The hyperfine ground state of a vacancy with 24 nuclei

A spin 1, S₁, has H = Σ A S₁·I (model values, MHz) with 3 × ¹¹B (I = 3/2, A = 40), 3 × ¹⁴N (I = 1, A = 24), 3 × ¹⁴N (I = 1, A = 20), 3 × ¹¹B (I = 3/2, A = 6), 3 × ¹⁴N (I = 1, A = 5), 6 × ¹⁴N (I = 1, A = 2) and 3 × ¹⁴N (I = 1, A = −12). Bound the lowest energy E₀.

Bounds are rounded outwards (lower ones down, upper ones up), term by term in the sums for δ. Errors come from the printed bounds.

E₀ is at least the sum of the minima of H's parts, and for spins a ≤ b a dot product lies between −a(b+1) and ab. Nucleus by nucleus, E₀ ≥ −3×40×1×(3/2 + 1) − 3×24×1×(1 + 1) − 3×20×1×(1 + 1) − 3×6×1×(3/2 + 1) − 3×5×1×(1 + 1) − 6×2×1×(1 + 1) − 3×12×1×1 = −699.

Call the groups' total spins S₂ to S₈. A star of bonds has no sign problem, so by Perron–Frobenius the ground state has each at its largest size, K = 3×3/2 = 9/2 for S₂, 3×1 = 3 for S₃, 3×1 = 3 for S₄, 3×3/2 = 9/2 for S₅, 3×1 = 3 for S₆, 6×1 = 6 for S₇ and 3×1 = 3 for S₈. Lieb–Mattis gives its total spin, S = |9/2 + 3 + 3 + 9/2 + 3 + 6 − 3 − 1| = 20. The collinear state gives E₀ ≤ −1×(40×9/2 + 24×3 + 20×3 + 6×9/2 + 5×3 + 2×6 + 12×3) = −402, and group by group E₀ ≥ −40×1×(9/2 + 1) − 24×1×(3 + 1) − 20×1×(3 + 1) − 6×1×(9/2 + 1) − 5×1×(3 + 1) − 2×1×(6 + 1) − 12×1×3 = −499.

Slice the couplings into nested layers, each with one coupling to a sum of spins S(…):
  16 S₁·S₂ ≥ −16×1×(9/2 + 1) = −88
  4 S₁·S(2,3) ≥ −4×1×(15/2 + 1) = −34
  14 S₁·S(2,3,4) ≥ −14×1×(21/2 + 1) = −161
  S₁·S(2,3,4,5) ≥ −1×1×(15 + 1) = −16
  3 S₁·S(2…6) ≥ −3×1×(18 + 1) = −57
  2 S₁·S(2…7) ≥ −2×1×(24 + 1) = −50
  −12 S₁·S₈ ≥ −12×1×3 = −36
So E₀ ≥ −442.

The negative couplings give at least −36, and the positive ones can be treated better. Split S₁ into 2 spins 1/2, and minimize each alone. For spin 1/2 and A > 0 the ground state has every group up and the central spin down, mixed with single flip-flops. Its energy is −ΣAK/2 − δ, where the secular equation reads δ = Σ A²K/(2ΣAK + 2δ − A). Here 2ΣAK = 732 and A²K = 40²×9/2 = 7200, 24²×3 = 1728, 20²×3 = 1200, 6²×9/2 = 162, 5²×3 = 75, 2²×6 = 24. The right side falls with δ, so upper and lower bounds alternate, starting from half the largest A:
  δ ≤ 20 gives δ ≥ 7200/732 + 1728/748 + 1200/752 + 162/766 + 75/767 + 24/770 ≥ 9.83 + 2.31 + 1.59 + 0.21 + 0.09 + 0.03 = 14.06
  δ ≥ 14.06 gives δ ≤ 7200/720.12 + 1728/736.12 + 1200/740.12 + 162/754.12 + 75/755.12 + 24/758.12 ≤ 10 + 2.35 + 1.63 + 0.22 + 0.1 + 0.04 = 14.34
  δ ≤ 14.34 gives δ ≥ 7200/720.68 + 1728/736.68 + 1200/740.68 + 162/754.68 + 75/755.68 + 24/758.68 ≥ 9.99 + 2.345 + 1.62 + 0.214 + 0.099 + 0.031 = 14.299
  δ ≥ 14.299 gives δ ≤ 7200/720.598 + 1728/736.598 + 1200/740.598 + 162/754.598 + 75/755.598 + 24/758.598 ≤ 9.992 + 2.346 + 1.621 + 0.215 + 0.1 + 0.032 = 14.306
So E₀ ≥ −36 − 2×(732/4 + 14.306) = −430.612.

From above, couple spins of sizes a and b to c (a ⊗ b → c), step by step. In a coupled state Sᵢ acts as gᵢS(X) (projection theorem), with g = 1 at first. Joining X to Y adds the energy G times the product S(X)·S(Y), where G = Σ A gᵢgⱼ over the bonds between them:
  Align S(2,3,4) to 21/2: g = 2/7 for spin 3 and 3/7 for spin 9/2.
  Align S(6,7) to 9: g = 1/3 for spin 3 and 2/3 for spin 6.
  S₁ with S(2,3,4), 1 ⊗ 21/2 → 19/2: product (99.75 − 2 − 120.75)/2 = −11.5, G = 40×(3/7) + 24×(2/7) + 20×(2/7) = 208/7, energy −2392/7; g scales by (2 − 11.5)/99.75 = −2/21 and 23/21.
  S(1,2,3,4) with S₅, 19/2 ⊗ 9/2 → 14: product (210 − 99.75 − 24.75)/2 = 42.75, G = 6×(−2/21) = −4/7, energy −171/7; g scales by (99.75 + 42.75)/210 = 19/28 and 9/28.
  S(1…5) with S₈, 14 ⊗ 3 → 11: product (132 − 210 − 12)/2 = −45, G = −12×(−19/294) = 38/49, energy −1710/49; g scales by (210 − 45)/132 = 5/4 and −1/4.
  S(1…5,8) with S(6,7), 11 ⊗ 9 → 20: product (420 − 132 − 90)/2 = 99, G = 5×(−95/1176)×(1/3) + 2×(−95/1176)×(2/3) = −95/392, energy −9405/392.
So E₀ ≤ −2392/7 − 171/7 − 1710/49 − 9405/392 < −425.03, with S = 20.

Diagonalizing 5611 states certifies −429.75 ≤ E₀ ≤ −429.74 MHz. Measured from the upper end, and relative to the 27.74 that it gains below the collinear state, the errors are 971% for nuclei, 250% for groups, 44% for layers, 3.1% for δ and 17% for the coupled state. At total Sᶻ = 20, ⟨Sᶻ⟩ ≈ −0.913 for S₁, 4.370 for S₂, 2.944 for S₃, 2.952 for S₄, 4.479 for S₅, 2.989 for S₆, 5.995 for S₇ and −2.816 for S₈.